Stability against breakup of a trion on a neutral donor with hole mass 1 and electron masses 1.5, 1 and 1

Five point charges move in continuous three-dimensional space, with H = Σ pᵢ²/2mᵢ + Σᵢ<ⱼ qᵢqⱼ/rᵢⱼ and ħ = 1. Particles 1 to 5 have charges +1, −1, +1, −1, −1 and masses ∞, 1.5, 1, 1, 1. E is the bottom of the spectrum, with identical particles symmetric in space. Labels such as 12 name groups of particles. Is there a bound state, and by how much?

All bounds are rounded outwards (lower ones down, upper ones up). Percentages come from the printed numbers and, except the first trial function's, are rounded down.

By the HVZ theorem the continuum starts at the lowest breakup into two fragments. A trial energy proves binding only against lower bounds on those. A fragment with no attraction counts as 0, and a pair with attraction −g/r and ν = 1/mᵢ + 1/mⱼ has −g²/(2ν). Triples are bounded below by a verified local energy (Barta) or by their pairs, and quadruples by a splitting into triples. Upper bounds come from Gaussians or from their own breakups. Rounded outwards:
12: g = 1, ν = 2/3, energy −0.75
14, 15: g = 1, ν = 1, energy −0.5
23: g = 1, ν = 5/3, energy −0.3
34, 35: g = 1, ν = 2, energy −0.25
123: [−0.75140, −0.75000], not shown to be below its pair 12
124, 125: [−0.75138, −0.75000], not shown to be below its pair 12
134, 135: [−0.50073, −0.50000], not shown to be below its pair 14
145: [−0.53050, −0.52774], at least 5.5% below its pair 14
234, 235: [−0.30165, −0.30022], at least 0.073% below its pair 23
345: [−0.26380, −0.26200], at least 4.8% below its pair 34
1234, 1235: [−1.09499, −1.00000]
1245: [−0.87838, −0.75000]
1345: [−0.90727, −0.78913]
2345: [−0.40175, −0.30022]

The breakups, up to symmetry, are:
fragments | their charges | energy
345 + 12 | −1, 0 | [−1.01380, −1.01200]
124 + 35 | −1, 0 | [−1.00138, −1.00000]
1234 + 5 | 0, −1 | [−1.09499, −1.00000]
145 + 23 | −1, 0 | [−0.83050, −0.82774]
234 + 15 | −1, 0 | [−0.80165, −0.80022]
1345 + 2 | 0, −1 | [−0.90727, −0.78913]
123 + 45 | +1, −2 | [−0.75140, −0.75000]
1245 + 3 | −2, +1 | [−0.87838, −0.75000]
134 + 25 | +1, −2 | [−0.50073, −0.50000]
2345 + 1 | −2, +1 | [−0.40175, −0.30022]
245 + 13 | −3, +2 | 0
The threshold is in [−1.09499, −1.01200].

A first trial function is exp(−Σ aᵢⱼrᵢⱼ²), with a₁₂ = 0.64, a₁₄ = a₁₅ = 0.0019, a₂₃ = 6.9×10⁻⁴, a₃₄ = a₃₅ = 0.029 and the rest zero. Its kinetic energy is (3/2)Σaν ≈ (3/2)(0.64 × 2/3 + 2 × 0.0019 × 1 + 6.9×10⁻⁴ × 5/3 + 2 × 0.029 × 2) ≈ 0.821. Each ⟨1/r⟩ is √(8/(πΩ)), where Ω is the pair's resistance in a network of conductances aᵢⱼ: Ω₁₂ = 1.561, Ω₁₃ = 235.0, Ω₁₄ = Ω₁₅ = 239.3, Ω₂₃ = 236.0, Ω₂₄ = Ω₂₅ = 240.4, Ω₃₄ = Ω₃₅ = 33.25, Ω₄₅ = 64.72. The potential energy is −1.277 + 0.1041 − 2 × 0.1032 − 0.1039 + 2 × 0.1029 − 2 × 0.2767 + 0.1984 ≈ −1.632. The total, about −0.811, is 26% short of −1.09499.

Sums of such Gaussians, symmetrized and with every aᵢⱼ locally optimized as a random search adds terms, under a growing cap on their widths, give in ball arithmetic the upper bounds U. Margins are relative, and rounded down.
Gaussians | U | margin below −1.09499 | below −1.01200 (no proof) | seconds
1 | −0.853 | −22.1% | −15.8% | 0.1
4 | −0.989 | −9.68% | −2.28% | 0.4
12 | −1.007 | −8.04% | −0.495% | 1.1
35 | −1.01562 | −7.25% | 0.357% | 2.1
100 | −1.02039 | −6.82% | 0.829% | 5.3
300 | −1.02146 | −6.72% | 0.934% | 28

The best U is 0.0095 below the fragments' own upper bound, but two upper bounds prove nothing. Binding stays unproved until 1234 + 5 can be shown to lie above −1.02146. A separate splitting of H into triples gives E ≥ −1.5369, so the binding energy is at most 0.525.

In the last trial state (⟨1/r⟩ is rounded so as to raise the energy, and ⟨r⟩ is uncertified):
pairs | qᵢqⱼ | ⟨1/r⟩ | ⟨r⟩ | ⟨r⟩ of the pair alone
12 | −1 | 1.4049 | 1.11 | 1.00
13 | +1 | 0.28868 | 4.80 | –
14, 15 | −1 | 0.30465 | 5.40 | 1.50
23 | −1 | 0.29954 | 4.90 | 2.50
24, 25 | +1 | 0.25834 | 5.61 | –
34, 35 | −1 | 0.36167 | 4.66 | 3.00
45 | +1 | 0.18884 | 6.92 | –